Do 4sσ and 5gπ cross in NC¹²⁺?

An electron in ℝ³ has H = −½Δ − 7/r_A − 6/r_B in atomic units, with A and B fixed R apart. In ξ = (r_A+r_B)/R and η = (r_B−r_A)/R, the level 4sσ has axial angular momentum m = 0, 3 nodes in ξ and no node in η, and 5gπ has m = 1, no node in ξ and 3 nodes in η (the names are those of the united atom). Are their energies E(R) ever equal?

Bounds are rounded outwards (lower ones down, upper ones up). The column "apart by at least" and the percentage come from the printed bounds.

4sσ starts from charge 13's 4s as −169/32 + (1183/16)R². At large R, 4sσ becomes A's n = 4 parabolic state with n₁ = 3, n₂ = 0, at −49/32. There it is about −49/32 − 6/R + 108/(7R²).
5gπ starts from charge 13's 5g as −169/50 − 0.1393R². 2pπ, 3dπ, 4fπ and 5gπ never cross, so at large R they end at −49/8 (n = 2 on A), −9/2 (n = 2 on B), −49/18 (n = 3 on A) and −2 (n = 3 on B), 5gπ with parabolic numbers n₁ = 0, n₂ = 1. There it is about −2 − 7/R − 21/(4R²).
These series put 4sσ lower at small R and 5gπ lower at large R.

With E = −2p²/R², 2r_Ar_B(H−E) is the sum of X = −∂(ξ²−1)∂ + m²/(ξ²−1) + p²(ξ²−1) − 13Rξ on ξ > 1 and Y = −∂(1−η²)∂ + m²/(1−η²) + p²(1−η²) − Rη on |η| < 1. 4sσ pairs X's fourth eigenvalue α with Y's lowest β, and 5gπ the lowest with the fourth. As α + β grows with p and vanishes at the level, a level is above a trial energy exactly when its α + β > 0 there. On Laguerre and Legendre series, X and Y are diagonal plus a sum of squares. Dropping the squares beyond a cut gives exact floors under α and β, and zeroing the coefficients beyond it gives ceilings.
At R = 0.8 and p = 1.07, 4sσ has α ≤ −1.3 and β ≤ 0.7, so α + β ≤ −0.6; 5gπ has α ≥ −20.0 and β ≥ 20.5, so α + β ≥ 0.5. So 4sσ < −2(1.07/0.8)² < 5gπ.
At R = 1.2 and p = 1.58, 4sσ has α ≥ −0.6 and β ≥ 1.2, so α + β ≥ 0.6; 5gπ has α ≤ −22.0 and β ≤ 21.4, so α + β ≤ −0.6. So 5gπ < −2(1.58/1.2)² < 4sσ.
Hence they cross between 0.8 and 1.2. At 1.2, cuts at N Laguerre and L Legendre terms give:
N | L | 5gπ | 4sσ | apart by at least | time
5 | 5 | [−3.82, −3.59] | [−3.39, −3.37] | 0.2 | 10 ms
5 | 7 | [−3.597, −3.596] | [−3.389, −3.370] | 0.207 | 10 ms
6 | 7 | [−3.597, −3.596] | [−3.371, −3.370] | 0.225 | 10 ms

Bisecting [0.8, 1.2], with cuts that enclose each level to 1/30 of their difference before rounding:
R | 4sσ | 5gπ | lower | N, L (each the larger of the two levels')
1 | [−3.52762, −3.52760] | [−3.52807, −3.52806] | 5gπ | 6, 8
0.9 | [−3.62, −3.61] | [−3.50, −3.49] | 4sσ | 6, 6
0.95 | [−3.574, −3.571] | [−3.514, −3.512] | 4sσ | 6, 6
0.98 | [−3.546, −3.545] | [−3.523, −3.521] | 4sσ | 6, 6
0.99 | [−3.537, −3.536] | [−3.526, −3.524] | 4sσ | 6, 7
0.995 | [−3.5320, −3.5319] | [−3.5266, −3.5265] | 4sσ | 6, 7
0.998 | [−3.5294, −3.5293] | [−3.5275, −3.5274] | 4sσ | 6, 7
A crossing lies in [0.998, 1], a range of 0.20%. The product RE falls as R grows, by the virial theorem, so the energy there is between 1×(−3.5277)/0.998 ≥ −3.535 and 0.998×(−3.5293)/1 ≤ −3.522, using long cuts for 4sσ's floor at 1 and its ceiling at 0.998.

There, uncertified, 4sσ has kinetic energy 2.66, ⟨ξ⟩ = 2.90 and ⟨η⟩ = 0.40 in its eigenfunctions of X and Y, and 5gπ has 3.84, 3.32 and −0.01, so the slopes differ by 1.18/0.998 ≈ 1.2.

Since RE falls, on a stretch [x, y] the difference 4sσ − 5gπ is at least (y × 4sσ's floor at y − x × 5gπ's ceiling at x)/y:
on [1.93, 2.5], (1.93×3.9 − 2.5×2.8)/2.5 ≥ 0.210;
on [1.63, 1.93], (1.63×3.77 − 1.93×2.98)/1.93 ≥ 0.203;
on [1.44, 1.63], (1.44×3.69 − 1.63×3.12)/1.63 ≥ 0.139;
on [1.32, 1.44], (1.32×3.64 − 1.44×3.22)/1.44 ≥ 0.116;
on [1.231, 1.32], (1.231×3.6 − 1.32×3.29)/1.32 ≥ 0.0672;
on [1.2, 1.231], (1.2×3.59 − 1.231×3.35)/1.231 ≥ 0.149.
That excludes a crossing from 1.2 to 2.5.